The Ising ferromagnet in a field on a three-dimensional net with coordination 6 and 7, from its Lee–Yang zeros

The infinite net has sites A, B and C in each cell (r₁,r₂,r₃). The bonds are A–B, A–B(1,0,0), A–B(0,0,−1), A–C, A–C(1,0,0), A–C(0,0,−1), A–C(1,0,−1), B–C(0,−1,0), B–C(1,−1,0), B–C(0,−1,−1) and their translates, where a bare letter means cell 0. Relative to all spins up, each bond of unlike spins has weight u = e^(−2βJ) = 2/3, and each down spin z = e^(−2βh) = 1/4. Bound p = lim (ln Z)/N per site.

Bounds are rounded outwards (lower ones down, upper ones up), and the table's gaps come from the printed numbers.

By Lee and Yang all zeros lie at z = e^(iθ), so p is the mean of g(x) = ½ ln(9/16 + (1/4)x) over x = 2 − 2cos θ in [0, 4], and g's derivatives alternate in sign. The cluster expansion p = Σ bₖzᵏ gives cₖ = ⟨cos kθ⟩ = −k bₖ, and then ⟨x⟩ = 2 − 2c₁, ⟨x²⟩ = 6 − 8c₁ + 2c₂, and so on.

A cell has one site of coordination 6 and two sites of coordination 7, ten bonds, no triangles and 15 four-rings. Expanding the density of down spins on Weitz's tree of self-avoiding walks gives, per cell of three sites:
3b₁ = u⁶ + 2u⁷, so c₁ = −448/6561
3b₂ = 6u¹¹ + (7/2)u¹² − 6u¹³ − 5u¹⁴, so c₂ ≈ −0.03226
3b₃ = 6u¹⁵ + 39u¹⁶ − 6u¹⁷ − (251/3)u¹⁸ − 20u¹⁹ + 45u²⁰ + (62/3)u²¹, so c₃ ≈ −0.01903
3b₄ = 3u¹⁸ + 12u¹⁹ + 110u²⁰ + 190u²¹ − 375u²² − 750u²³ + (1287/4)u²⁴ + 894u²⁵ + 44u²⁶ − 346u²⁷ − (209/2)u²⁸, so c₄ ≈ −0.01337
3b₅ = 12u²² + 118u²³ + 236u²⁴ + 930u²⁵ − 19u²⁶ − 5664u²⁷ − 3885u²⁸ + 9954u²⁹ + (47556/5)u³⁰ − 6664u³¹ − 8555u³² + 736u³³ + 2700u³⁴ + (2952/5)u³⁵, so c₅ ≈ −0.009970
3b₆ = 2u²⁴ + 10u²⁵ + 121u²⁶ + 498u²⁷ + 1440u²⁸ + 2146u²⁹ + 3368u³⁰ − 17086u³¹ − (109211/2)u³² + 20742u³³ + 152926u³⁴ + 31892u³⁵ − (1116677/6)u³⁶ − 92712u³⁷ + 101979u³⁸ + 75786u³⁹ − (31077/2)u⁴⁰ − 21276u⁴¹ − (10739/3)u⁴², so c₆ ≈ −0.007869

For k = 0, 1, …, the moments mₖ = ⟨xᵏ⟩ begin 1, 14018/6561, then about 6.48174, 21.6994, 76.1190, 274.402. The means of (4 − x)xᵏ begin 12226/6561, then about 2.06451, 4.22753, 10.6788, 30.0738. These means, and the rules and series below, use the unrounded cₖ.

A Gauss, Radau or Lobatto rule replaces the spectrum by a few weighted nodes with the same moments up to order K, fixing none, one or both ends of x's range as nodes. The others are the roots of a polynomial that is orthogonal under the weight which vanishes at those ends. The rule integrates a Hermite interpolant of g, whose remainder has one sign, so rules with a node at 0 give lower bounds and the others upper bounds.
K = 1: Lobatto gives 0.4659 g(0) + 0.5341 g(4) ≈ −0.134 + 0.119, so p ≥ −0.015.
   Gauss gives g(2.137), so p ≤ 0.047.
K = 2: Radau gives 0.2957 g(0) + 0.7043 g(3.034) ≈ −0.0851 + 0.0980, so p ≥ 0.012.
   Radau gives 0.64432 g(1.1079) + 0.35568 g(4) ≈ −0.056 + 0.079, so p ≤ 0.023.
K = 3: Lobatto gives 0.2138 g(0) + 0.51642 g(2.0477) + 0.2698 g(4) ≈ −0.0615 + 0.0185 + 0.0602, so p ≥ 0.0172.
   Gauss, from the roots of x² − 4.095696x + 2.268974, gives 0.468026 g(0.660510) + 0.53197 g(3.4352) ≈ −0.074408 + 0.093513, so p ≤ 0.0192.
K = 4: Radau, from the roots of x² − 5.0544x + 5.1774, gives 0.16613 g(0) + 0.40366 g(1.4275) + 0.4302 g(3.627) ≈ −0.04779 − 0.01697 + 0.08276, so p ≥ 0.01800.
   Radau, from the roots of x² − 3.08987x + 1.15462, gives 0.364234 g(0.43489) + 0.419995 g(2.6550) + 0.215771 g(4) ≈ −0.07260 + 0.04283 + 0.04815, so p ≤ 0.01838.

Gaps are relative to the last row's midpoint, p ≈ 0.0182.
K | p ≥ | p ≤ | gap/p
5 | 0.018153 | 0.018232 | 0.43%
6 | 0.018184 | 0.018202 | 0.099%
7 | 0.0181912 | 0.0181949 | 0.020%
These rules and 7 exact moments took 2 s. Up to K = 1 the lower rules don't beat the trivial p ≥ 0. The cluster expansion begins with about 0.01707 + 0.001008 + 9.911×10⁻⁵ + 1.306×10⁻⁵ ≈ 0.01819. Over a range of z, until the bounds grow wide, K = 7 gives:
z | p ≥ | p ≤
1/10 | 0.006996 | 0.006997
1/4 | 0.018191 | 0.018195
1/2 | 0.03881 | 0.03971

The magnetization is M = ⟨(15/16)/(9/16 + (1/4)x)⟩. That function's derivatives have the opposite signs, so the K = 7 rules swap sides and give 0.961074 ≤ M ≤ 0.961133. Using only |cₖ| ≤ 1 beyond order 7 would leave a gap of 4.9×10⁻⁶ in p, 1.3 times the one in the row K = 7.